Hydrogen in a three-quarter ball: local-energy bounds

In atomic units, H = −½∇² − 1/r acts in the 3D continuum region r < 1.5, 0 < φ < 3π/2, with ψ = 0 at r = 1.5 and ψ = 0 on the flat part of the boundary. The wave function is regular at r = 0. Bound E, the lowest level with the angular factor (sin θ)^(2/3) sin(2φ/3), from both sides. Levels are counted within that sector.

Bounds, including intermediate ones, are rounded outwards (lower ones down, upper ones up). Gaps and shortfalls come from the printed numbers.

Removing the wall at r = 1.5 lowers every level, to the Coulomb level n = 2/3 + 1 = 5/3, so E ≥ −1²/(2·(5/3)²) = −0.1800. A share 0.22 of the kinetic energy holds −1/r above its level n = 5/3, −0.18/0.22. The other 0.78 sees the empty cavity, whose lowest level exceeds 3.653, so E ≥ 0.78·3.653 − 0.18/0.22 ≥ 2.031. The tangent 1/r ≤ (115/288)/r² + 72/115 turns the empty cavity's Bessel order 7/6 into 3/4. That function's first positive zero exceeds 3.491, so E ≥ 3.491²/4.5 − 72/115 ≥ 2.082.

The angular factor is an eigenfunction of the angular Laplacian with eigenvalue −10/9. Put r = 1.5x and write the radial function as r^(2/3) f(x). On 0 < x < 1,
  Hf = [−6x f″ − 20f′ − 18f]/(27x).
The boundary condition is f(1) = 0. If f > 0 inside, E lies between the extremes of the local energy e = Hf/f (Barta). For e to stay finite, f needs f′(0) = −(9/10)f(0) (the cusp) and f″(1) = −(10/3)f′(1).

For f = a₀ + a₁x + a₂x² + a₃x³ that means 9a₀ + 10a₁ = 0, a₀ + a₁ + a₂ + a₃ = 0 and 5a₁ + 13a₂ + 24a₃ = 0, so f = 110 − 99x − 69x² + 58x³ = (1 − x)(110 + 11x − 58x²). Then e = (1790 + 348x)/(990 + 99x − 522x²), which is least at x = 0 and greatest at x = 1, so 179/99 ≤ E ≤ 2138/567.

Degree 4 allows:
  f = (1 − x)(20 + 2x − 22x² + 9x³) = 20 − 18x − 24x² + 31x³ − 9x⁴,
  f′ = −18 − 48x + 93x² − 36x³,
  f″ = −48 + 186x − 108x²,
  27x·Hf = 1572x − 2544x² + 810x³ + 162x⁴,
  e = (524 − 324x − 54x²)/(180 + 18x − 198x² + 81x³).
Expand both polynomials in x^j(1 − x)^(3 − j):
j | numerator | denominator | ratio
0 | 524 | 180 | 2.91
1 | 1248 | 558 | 2.24
2 | 870 | 378 | 2.30
3 | 146 | 81 | 1.80
The denominators are positive, so f has no other zero and e is a weighted mean of the ratios. Rows 3 and 0, rounded outwards, prove 1.80 ≤ E ≤ 2.92.

Degree 8 does better:
  f = (1 − x)(950 + 95x − 745x² − 34x³ + 225x⁴ + 9x⁵ − 48x⁶ + 10x⁷) = 950 − 855x − 840x² + 711x³ + 259x⁴ − 216x⁵ − 57x⁶ + 58x⁷ − 10x⁸,
  f′ = −855 − 1680x + 2133x² + 1036x³ − 1080x⁴ − 342x⁵ + 406x⁶ − 80x⁷,
  f″ = −1680 + 4266x + 3108x² − 4320x³ − 1710x⁴ + 2436x⁵ − 560x⁶,
  27x·Hf = 59070x − 53136x² − 52166x³ + 42858x⁴ + 20988x⁵ − 21710x⁶ + 3916x⁷ + 180x⁸,
  e = (59070 + 5934x − 46232x² − 3374x³ + 17614x⁴ − 4096x⁵ − 180x⁶)/(25650 + 2565x − 20115x² − 918x³ + 6075x⁴ + 243x⁵ − 1296x⁶ + 270x⁷).
Expand both polynomials in x^j(1 − x)^(7 − j):
j | numerator | denominator | ratio
0 | 59070 | 25650 | 2.30292
1 | 419424 | 182115 | 2.30307
2 | 1229842 | 533925 | 2.30340
3 | 1921926 | 834732 | 2.30245
4 | 1727928 | 750303 | 2.30297
5 | 895662 | 388935 | 2.30286
6 | 248908 | 108108 | 2.30240
7 | 28736 | 12474 | 2.30367
Rows 6 and 7, rounded outwards, prove 2.30240 ≤ E ≤ 2.30368. Subdivision sharpens that to 2.30280 ≤ E ≤ 2.30368, with e least near x = 0.71.

The next level in the sector is Δ ≈ 7.69 higher. Polynomials fitted to flatten e about a numerical solution's energy, checked exactly, give:
degree | lower | upper | gap/Δ | seconds
5 | 2.269 | 2.339 | 0.0091 | 0.008
7 | 2.30239 | 2.30338 | 1.3e-4 | 0.01
9 | 2.3028785 | 2.3028870 | 1.1e-6 | 0.01
11 | 2.302882725 | 2.302882772 | 6.1e-9 | 0.02

At E ≈ 2.303 the eigenfunction's series begins 1 − 0.9x − 0.884x² + 0.749x³ + 0.273x⁴ − 0.234x⁵, and f/950 begins 1 − 0.9x − 0.884x² + 0.748x³ + 0.273x⁴ − 0.227x⁵. The printed f of degree 8 has ⟨r⟩ ≈ 0.8181, against 0.8181 for the eigenfunction (both uncertified). Its bounds are 1.1e-4 Δ apart, while its mean energy agrees with E to 1e-8 Δ. The comparison bounds fall short of the best upper bound by 0.32 Δ (free atom), 0.035 Δ (shared kinetic energy) and 0.029 Δ (inverse-square tangent).

The sector's lowest level of H + g/r is concave in g, with slope ⟨1/r⟩. Local-energy bounds put it above 2.44137 at g = 0.1, above 2.16356 at g = −0.1 and below 2.30289 at g = 0. The two chords give 1.3848 ≤ ⟨1/r⟩ ≤ 1.3933.